TM gap above band 2 of a rectangular photonic crystal of square rods, with plane group p2mg

Light in the plane of an infinite crystal obeys −∇²E = (2πν)² εE, for the field perpendicular to the plane, where ν is 1 over the vacuum wavelength. The cell is spanned by perpendicular vectors of lengths 1 and 0.8. With centres in fractional coordinates, ε = 12 in squares of side 0.08 (parallel to the axes) centred at (1/4, 1/4) and (3/4, 3/4); ε = 12 in squares of side 0.16 (parallel to the axes) centred at (1/4, 0.8) and (3/4, 0.2); and ε = 1 elsewhere. Bound max ν₂(k) and min ν₃(k) over the Brillouin zone.

Bounds, including that on |k|, are rounded outwards (lower ones down, upper ones up). So are the percentages that bound gap/midgap, which come from the printed bounds on ν.

Wave vectors are listed in the reciprocal basis, so exp(2πi G·r) is periodic for integers G = (h, j), and |G|² = h² + 1.5625j². The squares fill f = 2×0.08²/0.8 ≈ 0.01600 and 2×0.16²/0.8 ≈ 0.06400 of the cell. So ε has mean 1.880 and Fourier coefficients 11 × Σ f F S, where F is the product of sin x/x at x = π × side × each Cartesian component of G, and S is the mean of exp(−2πi G·r) over the centres. These are the first few, with each entry calculated from unrounded values:

G | G² | F | S | coefficient
(1, 0) | 1 | 0.990, 0.958 | 0, 0 | 0
(0, 1) | 1.5625 | 0.984, 0.935 | 0, 0.309 | 0.204
(1, 1) | 2.5625 | 0.973, 0.897 | −1, 0.951 | 0.429
(2, 0) | 4 | 0.958, 0.840 | −1, −1 | −0.760
(2, 1) | 5.5625 | 0.943, 0.786 | 0, −0.309 | −0.171
(0, 2) | 6.25 | 0.935, 0.757 | −1, −0.809 | −0.596
(1, 2) | 7.25 | 0.926, 0.725 | 0, 0.588 | 0.300

Write [g] for a function's matrix in the kept plane waves. Ritz's method, with [ε], gives upper bounds. By Cauchy–Schwarz, multiplication by a positive g is at least the operator that is [1/g]⁻¹ on those waves and 0 on the rest. Apply that to g = c − ε, with a constant c > 12. The omitted waves then decouple and see ε = c. So replacing [ε] by c − [1/g]⁻¹ gives lower bounds, so long as each omitted wave has |k + G|² ≥ cν².

Symmetry and time reversal leave 1/4 of the zone, a quadrilateral with corners Γ = (0, 0), X = (1/2, 0), Y = (0, 1/2) and S = (1/2, 1/2). There |k| ≤ 0.801, so c = (least omitted |G| − 0.801)²/0.83², rounded down, serves up to ν = 0.83. Where a coarse search puts the edges:

waves | next G² | c | ν₂ at Γ | ν₃ at (3/8, 1/2) | time
15 | 6.25 | 4.19 | ≤ 0.559, no lower bound | ≤ 0.662, no lower bound | 3 ms
47 | 18.0625 | 17.2 | [0.486, 0.531] | [0.555, 0.648] | 6 ms
133 | 55.0625 | 63.6 | [0.5220, 0.5277] | [0.6317, 0.6407] | 23 ms
353 | 140.5625 | 177 | [0.5261, 0.5272] | [0.6375, 0.6391] | 0.2 s

With 353 waves, the symmetry points and corners have:

k | vacuum ν² | ν₂ | ν₃
Γ | 0, 1 (×2) | [0.526, 0.528] | [0.774, 0.776]
X | 1/4 (×2), 29/16 (×4) | [0.347, 0.349] | [0.757, 0.760]
Y | 0.39 (×2), 1.39 (×4) | [0.440, 0.442] | [0.673, 0.676]
S | 0.64 (×4) | [0.468, 0.470] | [0.644, 0.646]

The quadratic form is convex in k. So on a triangle, the top Ritz value in the centre's two lowest states is greatest at a corner, and bounds ν₂ from above. Five triangles give ν₂ ≤ 0.5666:

corners | its ν there
Γ, Y, (1/4, 1/4) | 0.5666, 0.5252, 0.5141
Γ, (1/4, 0), (1/4, 1/4) | 0.5534, 0.4874, 0.5032
(1/4, 0), X, (1/4, 1/4) | 0.4828, 0.3682, 0.5139
(1/4, 1/4), Y, S | 0.5385, 0.4784, 0.5248
(1/4, 1/4), X, S | 0.5126, 0.3736, 0.5343

For ν₃, take the lower-bound form, replace it by its tangent in k at the centre, and add a large penalty, of rank two, on its own two lowest states there. The least eigenvalue is then at most ν₃², and concave in k, so it's least at a corner. Five triangles give ν₃ ≥ 0.5757:

corners | its ν there
Γ, Y, (1/4, 1/4) | 0.7506, 0.5786, 0.6870
Γ, X, (1/4, 1/4) | 0.7586, 0.7186, 0.6843
(1/4, 1/4), Y, S | 0.6605, 0.6329, 0.5757
(1/4, 1/4), X, (1/2, 1/4) | 0.6794, 0.7414, 0.7015
(1/4, 1/4), (1/2, 1/4), S | 0.6850, 0.6937, 0.5903

Now bisect the worst cell repeatedly, each half keeping its parent's bound if that is better.

triangles | max ν₂ ≤ | min ν₃ ≥ | gap/midgap ≥ | time
2 + 2 | 0.6097 | 0.5002 | not proved | 0.1 s
5 + 5 | 0.5666 | 0.5757 | 1.5% | 0.3 s
20 + 20 | 0.5310 | 0.6334 | 17.5% | 1.9 s
80 + 80 | 0.5274 | 0.6370 | 18.8% | 8.5 s

So 0.5274 < ν < 0.6370 has no TM mode. Conversely ν₂ ≥ 0.5261 at Γ and ν₃ ≤ 0.6386 at (13/32, 1/2), which encloses both edges and limits the ratio to 19.4%. Before rounding, the cutoff's uncertainty in those two levels makes up 94% of the enclosures' combined width. Those two Ritz states hold 86% and 46% of their electric energy where ε = 12.

TE modes fill this gap: band 2 runs from below 0.467 at X to above 0.829 at Γ.

With 147 waves and other sizes:

side | max ν₂ | min ν₃
0.05, 0.13 | [0.587, 0.597] | [0.712, 0.726]
0.07, 0.15 | [0.539, 0.549] | [0.656, 0.670]
0.09, 0.17 | [0.501, 0.510] | [0.599, 0.611]
0.11, 0.19 | [0.469, 0.477] | [0.546, 0.557]

Raising ε anywhere lowers every frequency, so 0.549 < ν < 0.599 stays free of TM modes even if each side errs independently by up to 0.01.